Anisotropic two-photon Rabi model: lowest level of a sector

A doublet (σz = ±1, σ₊ = σ₋† = |↑⟩⟨↓|) couples to an untruncated oscillator a. In units of a's quantum,
H = a†a + 0.25σz + 0.1(a²σ₊ + a†²σ₋) + 0.25(a†²σ₊ + a²σ₋).
Enclose the lowest energy E among the states that H connects to |0,↑⟩ (no quanta).

Bounds are rounded outwards (lower ones down, upper ones up). Gaps, misses and percentage errors come from the printed numbers.

a²σ₋ annihilates |0,↑⟩, and a†²σ₋ and a†²σ₊ alternately generate |0,↑⟩, |2,↓⟩, |4,↑⟩, |6,↓⟩, |8,↑⟩, …. In this chain d(n) = ⟨n|H|n⟩ and β(n) = ⟨n−1|H|n⟩², counting sites from 0.
|4j,↑⟩: d(2j) = 4j + 0.25, β(2j) = 0.0625(4j)(4j−1).
|4j+2,↓⟩: d(2j+1) = (4j+2) − 0.25 = 4j + 1.75, β(2j+1) = 0.01(4j+2)(4j+1).
Thus d = 0.25, 1.75, 4.25, 5.75, 8.25, 9.75, 12.25, 13.75, … and β = 0, 0.02, 0.75, 0.3, 3.5, 0.9, 8.25, 1.82, ….

For any weight q > 0, a link can lower the energy by at most qψ(n)² + (β/q)ψ(n−1)², by a completed square. So H ≥ diag R, with R(n) = d(n) − q(n) − β(n+1)/q(n+1) and q(0) = 0. The weights q(2j) = 0.5(4j) and q(2j+1) = 0.5(4j+2) give
R(2j) = 4j + 0.25 − 0.5(4j) − 0.02(4j+1) = 1.92j + 0.23,
R(2j+1) = 4j + 1.75 − 0.5(4j+2) − 0.125(4j+3) = 1.5j + 0.375.
So R = 0.23, 0.375, 2.15, 1.875, 4.07, … and E ≥ R(0) = 0.23.

Now keep sites 0 to 3 exact. For the tail, q(2j) = 0.625(4j) and q(2j+1) = 0.625(4j+2) give
R(2j) = 4j + 0.25 − 0.625(4j) − 0.016(4j+1) = 1.436j + 0.234,
R(2j+1) = 4j + 1.75 − 0.625(4j+2) − 0.1(4j+3) = 1.1j + 0.2.
Beyond site 3, R(n) ≥ R(5) = 2.4 ≥ x = 0.2348, so there the pivots of H − x, eliminated inwards by p(n) = d(n) − x − β(n+1)/p(n+1), are at least q(n). From q(4) = 5, rounding down:
p(3): 5.5152 − 3.5/5 → 4.8152
p(2): 4.0152 − 0.3/4.8152 → 3.9528
p(1): 1.5152 − 0.75/3.9528 → 1.3254
p(0): 0.0152 − 0.02/1.3254 → 0.0001
All are positive, so E ≥ 0.2348. The state ψ = (50, −5, 1) has Σψ² = 2526 and Σdψ² = 625 + 43.75 + 4.25 = 673, and the links subtract 2(250√0.02 + 5√0.75) ≥ 79.37, so ⟨H⟩ ≤ (673 − 79.37)/2526 ≤ 0.2351.

The coupling lowers the level by S = d(0) − E ≈ 0.0151. Each row is a separate certificate, whose pivots keep more digits than the worked ones.
last site kept | lower (pivots) | upper (chain cut there) | gap/S | time
1 | 0.2335 | 0.2368 | 0.22 | 3 ms
2 | 0.234900 | 0.234943 | 0.0028 | 3 ms
3 | 0.2349096 | 0.2349140 | 2.9e-4 | 3 ms
4 | 0.234911348 | 0.234911399 | 3.4e-6 | 5 ms

The bound 0.23 misses by 33% of S, of which 55% is ⟨R⟩ − R(0) and 45% the dropped squares. Uncertified, ⟨a†a⟩ ≈ 0.0247 and ⟨σz⟩ ≈ 0.977.

Second-order perturbation theory about site 0 gives 0.25 − 0.02/1.5 ≈ 0.23667, which is too high by 12% of S. Fourth order adds (0.02/1.5²)(0.02/1.5 − 0.75/4) ≈ −0.00155, and the sum, 0.23512, is too high by 1.4% of S. Without the even links (rotating-wave approximation) the lowest level is in the pair |0,↑⟩, |2,↓⟩, at 1 − √(0.75² + 0.02) ≈ 0.23678, which is too high by 12% of S.

With the couplings scaled by λ, new round weights, and the miss and S taken from each row's upper bound:
λ | bound from the least R | E | its miss/S
0.25 | 0.249000 | [0.249160, 0.249161] | 19%
0.5 | 0.246000 | [0.246566, 0.246567] | 17%
1.5 | 0.1937 | [0.2093, 0.2094] | 39%
2 | 0.1250 | [0.1506, 0.1507] | 26%